Vibrational levels v = 0 to 7 of ¹³⁹La²H

The ¹Σ⁺ state of ¹³⁹La²H, not rotating, is modelled in cm⁻¹ on the whole line by

H = −10.27 d²/dx² + V, V = 25590y² + 1000y³ + 1200y⁴ + 1000y⁵ + 1300y⁶, y = 1 − e⁻ˣ < 1.

Here x = 1.1(r − 2.052) for a bond length r in Å, and the reduced mass 1.9853 u gives the kinetic coefficient K = 10.27. V was fitted to CCSD(T)/def2-TZVPP energies from 1.60 to 2.99 Å (rms error 4 cm⁻¹ about its unrounded minimum) and made to keep a single well outside that range; the rounded numbers define H.

Enclose the eigenvalues E₀ < … < E₇. Could a single Morse curve have these 8 levels? All claims are about this model, not about experiment.

Bounds, including derived ones and any figure marked "at least", are rounded outwards (lower ones down, upper ones up). Unless stated otherwise, widths and differences come from the printed numbers.

A lower bound on E₇ from a trial function needs one on E₈ first. The Morse curve M = 26000(y + 0.006)² − 93 lies under V, since V − M ≈ 92.06 − 312y − 410y² + 1000y³ + 1200y⁴ + 1000y⁵ + 1300y⁶ is never negative for y ≤ 1 (Sturm's theorem). Its levels, 1039.68(v + ½) − 10.27(v + ½)² − 93, are lower bounds by the min–max principle: E₀ ≥ 424.2, E₁ ≥ 1443.4, E₂ ≥ 2442.0, E₃ ≥ 3420.0, E₄ ≥ 4377.5, E₅ ≥ 5314.5, E₆ ≥ 6231.0, E₇ ≥ 7126.9 and E₈ ≥ 8002.2.

As trial functions take φ_v = exp(−(50.1 − v)x − 50.4e⁻ˣ) L_v^(100.2 − 2v)(100.8e⁻ˣ), with L a Laguerre polynomial. They are the eigenfunctions of a Morse curve close to 26087(y + 0.00397)², and their mean energies ε and variances σ² are rational. Kato's inequalities, ε − σ²/(β − ε) ≤ E_v ≤ ε + σ²/(ε − α) for E_(v−1) ≤ α < ε < β ≤ E_(v+1), pass each level's best bound so far to its neighbour. Going down, the first step is 7197.083 − 1881.8/(8002.2 − 7197.083) for E₇. Going up from E₀ ≤ 510.88, the first step is 1518.180 + 852.2/1007.3 for E₁.

v | ε | σ² | lower | upper
0 | 510.872 | 344.8 | 510.52 | 510.88
1 | 1518.180 | 852.2 | 1517.31 | 1519.03
2 | 2507.824 | 1052.9 | 2506.74 | 2508.89
3 | 3479.990 | 1016.3 | 3478.92 | 3481.04
4 | 4434.850 | 868.6 | 4433.92 | 4435.77
5 | 5372.559 | 793.9 | 5371.69 | 5373.41
6 | 6293.261 | 1033.1 | 6292.11 | 6294.39
7 | 7197.083 | 1881.8 | 7194.74 | 7199.17

Lehmann's method uses all functions at once: if (H − λ)(H − 8002.2) is negative on a j-dimensional space, at least j levels lie between λ and 8002.2, and as at most 8 lie below that, E_(8−j) > λ. Take exp(−(43.1 + k)x − 50.4e⁻ˣ) for k = 0, …, N − 1, which span φ₀ to φ₇ at N = 8. With Ritz values from above, the widths for some of the levels, in parts per million of the fundamental (1007 cm⁻¹), are as follows. The first row is the table above, and the others are taken before rounding. Only the first row's time includes optimizing the exponents.

functions | E₀ | E₁ | E₃ | E₅ | E₆ | E₇ | time
one each | 360 | 1700 | 2100 | 1700 | 2300 | 4400 | 700 ms
N = 8 | <0.001 | <0.001 | 1.3 | 180 | 440 | 1800 | 10 ms
N = 12 | <0.001 | <0.001 | <0.001 | 0.061 | 0.25 | 91 | 10 ms
N = 16 | <0.001 | <0.001 | <0.001 | <0.001 | <0.001 | 0.028 | 20 ms

For v = 3 and 4, ε is provably below E_v (by up to 0.079), so the mean alone would have been a false upper bound. The best of these enclosures for ¹³⁹La²H, rounded outwards, are:

v | E_v | E_v − 2E_(v−1) + E_(v−2)
0 | [510.5437, 510.5438] | –
1 | [1518.0075, 1518.0076] | –
2 | [2507.7913, 2507.7914] | [−17.6802, −17.6798]
3 | [3480.0523, 3480.0524] | [−17.5230, −17.5226]
4 | [4434.9292, 4434.9293] | [−17.3843, −17.3839]
5 | [5372.5432, 5372.5433] | [−17.2631, −17.2627]
6 | [6292.9987, 6292.9988] | [−17.1587, −17.1583]
7 | [7196.3845, 7196.3846] | [−17.0699, −17.0695]

A Morse spectrum has equal second differences, so these levels are not one. Extrapolating it from the lowest three gives 21E₂ − 35E₁ + 15E₀ for v = 7. That lies in [7191.5068, 7191.5139], and is too low by at least 4.8 cm⁻¹.

Gaps and ratios use the printed bounds unless stated. Intermediate decimals and uncertified values are each rounded from full precision.